The saturation field of the spin-3/2 Heisenberg J₁–J₂ chain with biquadratic and bicubic exchange

Each site n ∈ ℤ has a spin Sₙ of length 3/2 (ħ = 1), and

H = H₀ − h Sᶻ_total, with H₀ = Σₙ [Sₙ·Sₙ₊₁ + 0.5 Sₙ·Sₙ₊₂ + 0.1 [(Sₙ·Sₙ₊₁)² + (Sₙ·Sₙ₊₁)³] + 0.05 (Sₙ·Sₙ₊₂)²].

Bracket h_sat, the least h at which the polarized state is a ground state.

Bounds are rounded outwards (lower ones down, upper ones up), but values after ≈ are rounded to the nearest.

The polarized state has ⟨H₀⟩ = 9/4 + 0.5 × 9/4 + 0.1 × 81/16 + 0.05 × 81/16 + 0.1 × 729/64 = 675/128 per site. A magnon (one spin lowered by a step) of momentum k costs h + T(k), with T(k) = −6.35625 + 4.63125 cos k + 1.725 cos 2k.

With u = cos k, h + T = h + 3.45u² + (741/160)u − 1293/160. This is h at k = 0 and h − 9.2625 at k = π. Over all k, the largest root in h occurs at k ≈ 0.734π. Below it a magnon lowers the energy, so h_sat ≥ h₁ = 226935/23552 ≈ 9.63549.

From above, H is the sum of the translates of

K = (1/2) (S₁·S₂ + S₂·S₃ + S₁·S₃) + (1/20) [(S₁·S₂)² + (S₂·S₃)² + (S₁·S₃)² + (S₁·S₂)³ + (S₂·S₃)³] − h[(1/3) (Sᶻ₁ + Sᶻ₂ + Sᶻ₃)],

whose polarized state lies below all its states with 1, 2, 3 and 4 magnons beyond h ≈ 10.4203, 9.475, 9.343 and 7.007 respectively (no larger number needs more than the highest of these), so h_sat ≤ 10.421. Adding to K the best terms that cancel between translates gives 9.63549.

So 226935/23552 ≤ h_sat ≤ 9.63549, which is within 0.00001 of h₁. The upper bound comes from K with the best terms added, by a separate certificate that is not printed.

With coupling g on (Sₙ·Sₙ₊₁)³, and 2, 3 and 4 magnons kept within spans of only 32, 16 and 10 sites, which can understate or hide their binding:

g | h₁ | reached at | from 2 to 4 magnons | best upper bound on S₁…S₄
0.05 | 4085667/471040 ≈ 8.6737 | k ≈ 0.699π | not needed | 8.6738
0.15 | 5015547/471040 ≈ 10.6478 | k ≈ 0.773π | not needed | 10.6479
0.2 | 344763/29440 ≈ 11.7107 | k ≈ 0.819π | 12.0614 (N = 3) | 12.1015
0.3 | 13.9875 | k = π | 15.6574 (N = 3) | 15.6912
0.4 | 16.35 | k = π | 19.2636 (N = 3) | 19.3089